Relaxation rate of a birth–death process with pairwise autocatalysis

A count n = 0, 1, 2, … rises by one at rate b(n) = 8 + 2n(n − 1) (inflow + pairwise autocatalysis) and falls by one at rate d(n) = 0.2n(n − 1)(n − 2) + 8 min(n, 5) (three-body loss + service). Bound the generator's gap Δ, with no cut-off on n.

Bounds are rounded outwards (lower ones down, upper ones up), and the constant B in Hardy's inequality is rounded up. Percentages come from the printed bounds.

For any observable f, the differences f(n+1) − f(n) decay under a tridiagonal matrix whose row n is −d(n), a(n) = b(n) + d(n+1), −b(n+1). Constants drop out, so its lowest level is Δ. A positive trial vector with successive ratios v(n) gives Chen's Barta-type bound Δ ≥ inf κ(n), κ = a(n) − d(n)/v(n−1) − b(n+1)v(n).
With v = 1, κ = 0.6n² − 4.6n for n ≥ 5, and runs 8, 4, 1.2, −0.4, −0.8, −8, −6, −2.8, …. Its least value is at n = 5, and gives no bound.

From π(n+1)/π(n) = b(n)/d(n+1), the equilibrium π runs 0.309, 0.309, 0.154, 0.073, 0.040, 0.025, 0.018, 0.015, 0.013, 0.011, 0.0092, 0.0073, 0.0055, 0.0039, 0.0026, …, with median 1. Hardy's inequality gives Δ ≥ 1/(4B), where B is the largest product of a tail's probability and the resistance Σ1/(πb) between it and the median. From the unrounded π, the largest on each side are 1/b(0) = 1/8 for n = 0 and 0.0903 × 3.26 for n ≥ 6. So Δ ≥ 1/(4 × 0.295) ≥ 0.847.

To force κ ≥ x, take p(n) = b(n+1)v(n) from the pivots p(n) = a(n) − x − b(n)d(n)/p(n−1):
n | b | d | a | p at x = 2.5, rounded down | at 2.51, up
0 | 8 | 0 | 16 | 13.5 | 13.49
1 | 8 | 8 | 24 | 16.759 | 16.746
2 | 12 | 16 | 37.2 | 23.243 | 23.225
3 | 20 | 25.2 | 56.8 | 32.616 | 32.59
4 | 32 | 36.8 | 84 | 45.395 | 45.357
5 | 48 | 52 | 112 | 54.515 | 54.46
6 | 68 | 64 | 150 | 67.668 | 67.579
7 | 92 | 82 | 199.2 | 85.214 | 85.058
8 | 120 | 107.2 | 260.8 | 107.33 | 107.06
9 | 152 | 140.8 | 336 | 134.1 | 133.59
10 | 188 | 184 | 426 | 165.54 | 164.55
11 | 228 | 238 | 532 | 201.7 | 199.72
12 | 272 | 304 | 655.2 | 242.74 | 238.68
13 | 320 | 383.2 | 796.8 | 289.13 | 280.54
14 | 372 | 476.8 | 958 | 342.04 | 323.25
15 | 428 | 586 | 1140 | 404.22 | 361.6
16 | 488 | 712 | 1344 | 481.92 | 380.61
17 | 552 | 856 | 1571.2 | 588.22 | 327.24
18 | 620 | 1019.2 | 1822.8 | 746.03 | −110.72
19 | 692 | 1202.8 | 2100 | – | –
As p(18) ≥ b(19), continue with v = 1. Then κ(19 + j) − 2.5 ≥ 0.6j² + 18.2j + 126.7 ≥ 0, so Δ ≥ 2.5. The pivot −110.72 shows that a finite block has a level at or below 2.51, so Δ ≤ 2.51.

The same two tests, with x optimized:
pivots kept | tail v | Δ ≥ | Δ ≤ | width over the best upper bound | seconds
4 | 1 | none | 7.14 | – | 0.04
7 | 1 | none | 4.65 | – | 0.03
11 | 1 | 0.958 | 3.01 | 82% | 0.04
14 | 1 | 2.35 | 2.63 | 11% | 0.04
18 | 1 | 2.4988 | 2.5137 | 0.59% | 0.04
21 | 1 | 2.50394 | 2.50520 | 0.050% | 0.04
25 | 1 | 2.50428 | 2.50432 | 0.0016% | 0.04

So 2.50428 ≤ Δ ≤ 2.50432, a width of 0.0016% of the upper bound. Hardy reaches 34% of that bound. The test function n has ⟨b⟩/Var n ≈ 25.7/7.04, about 1.46 times that bound (uncertified).